A lower bound worked in full for the nitrosonium ion (NO⁺), (4e, 4o)

The bond length is set to 1.06 Å. H is the Coulomb Hamiltonian of 4 electrons in the 4 natural orbitals of a ¹A₁ CASSCF/STO-3G solution, with 5 inner orbitals (5 a₁) kept full.

Orbitals (C2v labels; main atomic weights):
1 (b₁), 2 (b₂): π; O 2p 62%, N 2p 38%
3 (b₁), 4 (b₂): π*; N 2p 62%, O 2p 38%

With E_pq = Σ_σ a†_pσ a_qσ, and leaving out the constant energy of the nuclei and inner orbitals, H = Σ h_pq E_pq + ½ Σ (pq|rs)(E_pq E_rs − δ_qr E_ps). The integrals below, rounded to whole millihartrees (mEh), define this finite model, whose lower bounds say nothing about the continuum. Those not related to them by permutation symmetry are zero.
h₁₁ = −2999, h₂₂ = −2999, h₃₃ = −2449, h₄₄ = −2449, h₁₃ = 198, h₂₄ = 198
(11|11) = 647, (22|22) = 647, (33|33) = 640, (44|44) = 640, (11|22) = 593, (11|33) = 617, (11|44) = 570, (22|33) = 570, (22|44) = 617, (33|44) = 586
(12|12) = 27, (13|13) = 198, (14|14) = 20, (23|23) = 20, (24|24) = 198, (34|34) = 27
(11|13) = −71, (11|24) = −60, (12|14) = −6, (12|23) = −6, (12|34) = 24, (13|22) = −60, (13|24) = 159, (13|33) = 10, (13|44) = 5, (14|23) = 20, (14|34) = 2, (22|24) = −71, (23|34) = 2, (24|33) = 5, (24|44) = 10

Enclose its lowest singlet energy E by a trial state and a certificate short enough to check.

Energy bounds are rounded outwards (lower ones down, upper ones up), and floors on eigenvalues and the certificate's constant are rounded down. Gaps come from the printed energies.

The determinant Φ with occupations |2200⟩ has E₀ = 2h₁₁ + 2h₂₂ + (11|11) + (22|22) + 4(11|22) − 2(12|12) = −8384. These orthogonal functions have its spin:
E₃₁E₄₂Φ, with squared norm 4 and coupling to Φ 4(13|24) − 2(14|23) = 596
E₃₁²Φ/2, with coupling to Φ (13|13) = 198, lies −2h₁₁ + 2h₃₃ − (11|11) + (33|33) − 4(11|22) + 4(22|33) + 2(12|12) − 2(23|23) = 1015 above it
E₄₂²Φ/2, with coupling to Φ (24|24) = 198
E₃₁²E₄₂²Φ/4, with coupling to Φ 0
On Φ and these, H − E₀ has the lower triangle [0; 596, 5560; 198, 588, 1015; 198, 588, 0, 1015; 0, 596, 198, 198, 2158]. The coefficients 1, −0.08, −0.15, −0.15, 0.05 give E ≤ −8384 − 109.99/1.0731 ≤ −8486.49. Full CI, which is numerically exact, gives E ≤ −8492.080, so the correlation energy E₀ − E is 108.080 mEh.

On 4 electrons, H is a sum over pairs of K = (h + h′)/3 + v, where h and h′ act on the pair's two electrons and v is their repulsion. A singlet has on average 3 singlet and 3 triplet pairs. Each costs at least K's lowest eigenvalue for its spin (the D condition). The normalized pair 11 has 2×(−2999)/3 + 647 = −1352.3, and 12 has (−2999 − 2999)/3 + 593 ± 27. Here are K's blocks, as rounded lower triangles, each with a floor on its eigenvalues that was proved by exact elimination.
Singlet 11, 13, 22, 24, 33, 44: [−1352.3; −7.1, −1001.0; 27.0, −8.5, −1352.3; −8.5, 44.0, −7.1, −1001.0; 198.0, 107.5, 20.0, 2.8, −992.7; 20.0, 2.8, 198.0, 107.5, 27.0, −992.7] ≥ −1456.4
Singlet 12, 14, 23, 34: [−1379.3; 0, −1226.0; 0, 183.0, −1226.0; 179.0, 73.0, 73.0, −1019.7] ≥ −1457.2
Triplet 12, 14, 23, 34: [−1433.3; 12.0, −1266.0; −12.0, −135.0, −1266.0; 139.0, 69.0, −69.0, −1073.7] ≥ −1481.6
Triplet 13, 24: [−1397.0; 4.0, −1397.0] ≥ −1401.0
So E ≥ −3×1457.2 − 3×1481.6 = −8816.4, a gap of 300% of the correlation energy.

Holes give the Q condition. The full shell has the Fock elements F₁₁ = −2999 + 647 + 2×593 − 27 + 2×617 − 198 + 2×570 − 20 = 963, F₂₂ = −2999 + 647 + 2×593 − 27 + 2×570 − 20 + 2×617 − 198 = 963, F₃₃ = −2449 + 640 + 2×617 − 198 + 2×570 − 20 + 2×586 − 27 = 1492, F₄₄ = −2449 + 640 + 2×570 − 20 + 2×617 − 198 + 2×586 − 27 = 1492, F₁₃ = 31 and F₂₄ = 31, and the energy tr(h + F) = −5986. Its 4 holes have −F for h and the same repulsion, and form 3 singlet and 3 triplet pairs.
Singlet 11, 13, 22, 24, 33, 44: [5.0; −115.0, −3.3; 27.0, −8.5, 5.0; −8.5, 44.0, −115.0, −3.3; 198.0, −0.5, 20.0, 2.8, −354.7; 20.0, 2.8, 198.0, −0.5, 27.0, −354.7] ≥ −458.5
Singlet 12, 14, 23, 34: [−22.0; −76.3, −228.3; −76.3, 183.0, −228.3; 179.0, −3.3, −3.3, −381.7] ≥ −459.1
Triplet 12, 14, 23, 34: [−76.0; −64.3, −268.3; 64.3, −135.0, −268.3; 139.0, −7.3, 7.3, −435.7] ≥ −484.4
Triplet 13, 24: [−399.3; 4.0, −399.3] ≥ −403.4
So E ≥ −5986 − 3×459.1 − 3×484.4 = −8816.5, a gap of 300%.

Subtracting squares first does better. Let γ_pq = ⟨E_pq⟩ and Γ_pq,rs = Σ_στ ⟨a†_pσ a†_qτ a_sτ a_rσ⟩ = Γ_qp,sr = Γ_rs,pq in a real state, so that ⟨H⟩ = Σ h_pq γ_pq + ½ Σ (pr|qs) Γ_pq,rs. ‖B‖² is ⟨B†B⟩ summed over any spin components, and P†_pq = a†_p↑a†_q↓ + a†_q↑a†_p↓ (one term if p = q).
s₁ = ‖E₁₃ + 0.59E₂₄ + 0.29E₃₁ + 0.29E₄₂‖² = 0.0841γ₁₁ + 0.0841γ₂₂ + γ₃₃ + 0.3481γ₄₄ + 1.0841Γ₁₃,₃₁ + 0.4322Γ₂₄,₄₂ + 0.58Γ₁₁,₃₃ + 0.9222Γ₁₂,₃₄ + 1.3482Γ₁₄,₃₂ + 0.3422Γ₂₂,₄₄
s₂ = ‖P†₁₁ + 0.24P†₂₂ + 0.21P†₃₃ + 0.07P†₄₄‖² = 1.1066 − γ₁₁ − 0.0576γ₂₂ − 0.0441γ₃₃ − 0.0049γ₄₄ + 0.5Γ₁₁,₁₁ + 0.0288Γ₂₂,₂₂ + 0.02205Γ₃₃,₃₃ + 0.00245Γ₄₄,₄₄ + 0.24Γ₁₁,₂₂ + 0.21Γ₁₁,₃₃ + 0.07Γ₁₁,₄₄ + 0.0504Γ₂₂,₃₃ + 0.0168Γ₂₂,₄₄ + 0.0147Γ₃₃,₄₄
s₃ = ‖P†₁₂ − 0.59P†₂₃ + 0.14P†₃₄ − 0.11P†₁₄‖² = 2.7596 − 1.0121γ₁₁ − 1.3481γ₂₂ − 0.3677γ₃₃ − 0.0317γ₄₄ + 1.2108γ₁₃ + 0.3852γ₂₄ + Γ₁₂,₁₂ + Γ₁₂,₂₁ + 0.0121Γ₁₄,₁₄ + 0.0121Γ₁₄,₄₁ + 0.3481Γ₂₃,₂₃ + 0.3481Γ₂₃,₃₂ + 0.0196Γ₃₄,₃₄ + 0.0196Γ₃₄,₄₃ − 0.22Γ₁₂,₁₄ − 1.18Γ₁₂,₂₃ − 1.18Γ₁₂,₃₂ + 0.28Γ₁₂,₃₄ − 0.22Γ₁₂,₄₁ + 0.28Γ₁₂,₄₃ + 0.1298Γ₁₄,₂₃ + 0.1298Γ₁₄,₃₂ − 0.0308Γ₁₄,₃₄ − 0.0308Γ₁₄,₄₃ − 0.1652Γ₂₃,₃₄ − 0.1652Γ₂₃,₄₃
s₄ = ‖P†₁₁ − 0.75P†₁₃ − 0.13P†₂₄‖² = 2.1588 − 1.5625γ₁₁ − 0.0169γ₂₂ − 0.5625γ₃₃ − 0.0169γ₄₄ + 1.5γ₁₃ + 0.5Γ₁₁,₁₁ + 0.5625Γ₁₃,₁₃ + 0.5625Γ₁₃,₃₁ + 0.0169Γ₂₄,₂₄ + 0.0169Γ₂₄,₄₂ − 1.5Γ₁₁,₁₃ − 0.26Γ₁₁,₂₄ + 0.195Γ₁₃,₂₄ + 0.195Γ₁₃,₄₂
s₅ = ‖E₂₄ + 0.41E₃₃ + 0.21E₄₂ + 0.17E₃₁‖² = 0.0289γ₁₁ + 0.0441γ₂₂ + 0.1681γ₃₃ + γ₄₄ + 0.1394γ₁₃ + 0.0289Γ₁₃,₃₁ + 1.0441Γ₂₄,₄₂ + 0.1681Γ₃₃,₃₃ + 0.34Γ₁₂,₃₄ + 0.1394Γ₁₃,₃₃ + 0.0714Γ₁₄,₃₂ + 0.42Γ₂₂,₄₄ + 0.9922Γ₂₃,₄₃
s₆ = ‖P†₂₂ − 0.71P†₂₄‖² = 2.0082 − 1.5041γ₂₂ − 0.5041γ₄₄ + 1.42γ₂₄ + 0.5Γ₂₂,₂₂ + 0.5041Γ₂₄,₂₄ + 0.5041Γ₂₄,₄₂ − 1.42Γ₂₂,₂₄
s₇ = ‖P†₁₄ − 0.16P†₂₃ + 0.04P†₃₄ + 0.01P†₁₂‖² = 2.0546 − 1.0001γ₁₁ − 0.0257γ₂₂ − 0.0272γ₃₃ − 1.0016γ₄₄ − 0.0768γ₁₃ − 0.0072γ₂₄ + 0.0001Γ₁₂,₁₂ + 0.0001Γ₁₂,₂₁ + Γ₁₄,₁₄ + Γ₁₄,₄₁ + 0.0256Γ₂₃,₂₃ + 0.0256Γ₂₃,₃₂ + 0.0016Γ₃₄,₃₄ + 0.0016Γ₃₄,₄₃ + 0.02Γ₁₂,₁₄ − 0.0032Γ₁₂,₂₃ − 0.0032Γ₁₂,₃₂ + 0.0008Γ₁₂,₃₄ + 0.02Γ₁₂,₄₁ + 0.0008Γ₁₂,₄₃ − 0.32Γ₁₄,₂₃ − 0.32Γ₁₄,₃₂ + 0.08Γ₁₄,₃₄ + 0.08Γ₁₄,₄₃ − 0.0128Γ₂₃,₃₄ − 0.0128Γ₂₃,₄₃
s₈ = ‖E₂₃ − 0.34E₁₂ + 0.33E₂₁ − 0.33E₃₄‖² = 0.1089γ₁₁ + 0.1156γ₂₂ + γ₃₃ + 0.1089γ₄₄ + 0.66γ₁₃ + 0.2245Γ₁₂,₂₁ + Γ₂₃,₃₂ + 0.1089Γ₃₄,₄₃ − 0.2244Γ₁₁,₂₂ + 0.66Γ₁₂,₂₃ − 0.68Γ₁₃,₂₂ − 0.2178Γ₁₃,₂₄ + 0.2244Γ₁₄,₂₃ − 0.66Γ₂₄,₃₃
s₉ = ‖E₁₂ + E₃₄ + 0.58E₂₃ + 0.26E₂₁‖² = 0.0676γ₁₁ + γ₂₂ + 0.3364γ₃₃ + γ₄₄ + 0.3016γ₁₃ + 1.0676Γ₁₂,₂₁ + 0.3364Γ₂₃,₃₂ + Γ₃₄,₄₃ + 0.52Γ₁₁,₂₂ + 0.3016Γ₁₂,₂₃ + 1.16Γ₁₃,₂₂ + 0.52Γ₁₃,₂₄ + 2Γ₁₄,₂₃ + 1.16Γ₂₄,₃₃
s₁₀ = ‖P†₂₂ − 0.26P†₁₁ + 0.21P†₄₄‖² = 1.1117 − 0.0676γ₁₁ − γ₂₂ − 0.0441γ₄₄ + 0.0338Γ₁₁,₁₁ + 0.5Γ₂₂,₂₂ + 0.02205Γ₄₄,₄₄ − 0.26Γ₁₁,₂₂ − 0.0546Γ₁₁,₄₄ + 0.21Γ₂₂,₄₄

In ⟨H⟩ − 246.3s₁ − 157s₂ − 47s₃ − 55.7s₄ − 135s₅ − 33s₆ − 32s₇ − 53s₈ − 23s₉ − 55.1s₁₀, these coefficients change:
constant: −1.1066×157 − 2.7596×47 − 2.1588×55.7 − 2.0082×33 − 2.0546×32 − 1.1117×55.1 ≥ −616.96
γ₁₁: −2999 − 0.0841×246.3 + 157 + 1.0121×47 + 1.5625×55.7 − 0.0289×135 + 1.0001×32 − 0.1089×53 − 0.0676×23 + 0.0676×55.1 ≈ −2703.61
γ₂₂: −2999 − 0.0841×246.3 + 0.0576×157 + 1.3481×47 + 0.0169×55.7 − 0.0441×135 + 1.5041×33 + 0.0257×32 − 0.1156×53 − 23 + 55.1 ≈ −2875.89
γ₃₃: −2449 − 246.3 + 0.0441×157 + 0.3677×47 + 0.5625×55.7 − 0.1681×135 + 0.0272×32 − 53 − 0.3364×23 ≈ −2722.32
γ₄₄: −2449 − 0.3481×246.3 + 0.0049×157 + 0.0317×47 + 0.0169×55.7 − 135 + 0.5041×33 + 1.0016×32 − 0.1089×53 − 23 + 0.0441×55.1 ≈ −2644.19
γ₁₃: 396 − 1.2108×47 − 1.5×55.7 − 0.1394×135 + 0.0768×32 − 0.66×53 − 0.3016×23 ≈ 197.26
γ₂₄: 396 − 0.3852×47 − 1.42×33 + 0.0072×32 ≈ 331.27
Γ₁₁,₁₁: 323.5 − 0.5×157 − 0.5×55.7 − 0.0338×55.1 ≈ 215.29
Γ₁₂,₁₂: 593 − 47 − 0.0001×32 ≈ 546
Γ₁₂,₂₁: 27 − 47 − 0.0001×32 − 0.2245×53 − 1.0676×23 ≈ −56.46
Γ₁₃,₁₃: 617 − 0.5625×55.7 ≈ 585.67
Γ₁₃,₃₁: 198 − 1.0841×246.3 − 0.5625×55.7 − 0.0289×135 ≈ −104.25
Γ₁₄,₁₄: 570 − 0.0121×47 − 32 ≈ 537.43
Γ₁₄,₄₁: 20 − 0.0121×47 − 32 ≈ −12.57
Γ₂₂,₂₂: 323.5 − 0.0288×157 − 0.5×33 − 0.5×55.1 ≈ 274.93
Γ₂₃,₂₃: 570 − 0.3481×47 − 0.0256×32 ≈ 552.82
Γ₂₃,₃₂: 20 − 0.3481×47 − 0.0256×32 − 53 − 0.3364×23 ≈ −57.92
Γ₂₄,₂₄: 617 − 0.0169×55.7 − 0.5041×33 ≈ 599.42
Γ₂₄,₄₂: 198 − 0.4322×246.3 − 0.0169×55.7 − 1.0441×135 − 0.5041×33 ≈ −66.98
Γ₃₃,₃₃: 320 − 0.02205×157 − 0.1681×135 ≈ 293.84
Γ₃₄,₃₄: 586 − 0.0196×47 − 0.0016×32 ≈ 585.03
Γ₃₄,₄₃: 27 − 0.0196×47 − 0.0016×32 − 0.1089×53 − 23 ≈ −2.74
Γ₄₄,₄₄: 320 − 0.00245×157 − 0.02205×55.1 ≈ 318.4
Γ₁₁,₁₃: −142 + 1.5×55.7 = −58.45
Γ₁₁,₂₂: 27 − 0.24×157 + 0.2244×53 − 0.52×23 + 0.26×55.1 ≈ 3.58
Γ₁₁,₂₄: −12 + 0.26×55.7 ≈ 2.48
Γ₁₁,₃₃: 198 − 0.58×246.3 − 0.21×157 ≈ 22.18
Γ₁₁,₄₄: 20 − 0.07×157 + 0.0546×55.1 ≈ 12.02
Γ₁₂,₁₄: −120 + 0.22×47 − 0.02×32 = −110.3
Γ₁₂,₂₃: −12 + 1.18×47 + 0.0032×32 − 0.66×53 − 0.3016×23 ≈ 1.65
Γ₁₂,₃₂: −120 + 1.18×47 + 0.0032×32 ≈ −64.44
Γ₁₂,₃₄: 318 − 0.9222×246.3 − 0.28×47 − 0.34×135 − 0.0008×32 ≈ 31.78
Γ₁₂,₄₁: −12 + 0.22×47 − 0.02×32 = −2.3
Γ₁₂,₄₃: 40 − 0.28×47 − 0.0008×32 ≈ 26.81
Γ₁₃,₂₂: −12 + 0.68×53 − 1.16×23 = −2.64
Γ₁₃,₂₄: 48 − 0.195×55.7 + 0.2178×53 − 0.52×23 ≈ 36.72
Γ₁₃,₃₃: 20 − 0.1394×135 ≈ 1.18
Γ₁₃,₄₂: 40 − 0.195×55.7 ≈ 29.14
Γ₁₄,₂₃: 48 − 0.1298×47 + 0.32×32 − 0.2244×53 − 2×23 ≈ −5.75
Γ₁₄,₃₂: 318 − 1.3482×246.3 − 0.1298×47 − 0.0714×135 + 0.32×32 ≈ −19.56
Γ₁₄,₃₄: 10 + 0.0308×47 − 0.08×32 ≈ 8.89
Γ₁₄,₄₃: 4 + 0.0308×47 − 0.08×32 ≈ 2.89
Γ₂₂,₂₄: −142 + 1.42×33 = −95.14
Γ₂₂,₃₃: 20 − 0.0504×157 ≈ 12.09
Γ₂₂,₄₄: 198 − 0.3422×246.3 − 0.0168×157 − 0.42×135 − 0.21×55.1 ≈ 42.81
Γ₂₃,₃₄: 4 + 0.1652×47 + 0.0128×32 ≈ 12.17
Γ₂₃,₄₃: 10 + 0.1652×47 − 0.9922×135 + 0.0128×32 ≈ −115.77
Γ₂₄,₃₃: 4 + 0.66×53 − 1.16×23 = 12.3
Γ₃₃,₄₄: 27 − 0.0147×157 ≈ 24.69
Sharing each, unrounded, among its equal moments gives new integrals, and a new K.
Singlet 11, 13, 22, 24, 33, 44: [−1371.83; 5.17, −1327.22; 3.58, −1.87, −1367.40; 1.76, 32.93, 10.81, −1307.59; 22.18, 47.33, 12.09, 8.70, −1227.19; 12.02, 2.83, 42.81, 92.22, 24.69, −1125.99] ≥ −1375.92
Singlet 12, 14, 23, 34: [−1370.29; −1.09, −1257.74; 1.48, −12.66, −1371.17; 29.30, 38.76, 3.41, −1206.55] ≥ −1375.92
Triplet 12, 14, 23, 34: [−1257.38; 1.21, −1232.60; 0.16, 6.90, −1255.33; 2.48, 35.88, 8.76, −1201.07] ≥ −1257.56
Triplet 13, 24: [−1118.73; 3.79, −1173.62] ≥ −1173.89
So E ≥ −616.96 − 3×1375.92 − 3×1257.56 = −8517.40, a gap of 23%, and with the short trial state −8517.40 ≤ E ≤ −8486.49.

What each square buys, with the weights optimized afresh each time:
square | E ≥ with those up to it | E ≥ with all but it
s₁ | −8611.0 | −8767
s₂ | −8590.8 | −8570.0
s₃ | −8574.8 | −8559.7
s₄ | −8559.9 | −8553.8
s₅ | −8542.1 | −8547.7
s₆ | −8541.4 | −8532.2
s₇ | −8539.7 | −8524.2
s₈ | −8536.7 | −8539.3
s₉ | −8529.1 | −8536.7
s₁₀ | −8517.2 | −8529.1

A semidefinite program over all squares of aa, a†a† and a†a (DQG) certifies −8496.32 (a gap of 3.9%, in 0.03 s). Adding T1 and T2′, the sums of two squares of cubic operators whose three-electron terms cancel, gives −8493.497 (a gap of 1.3%, in 0.07 s).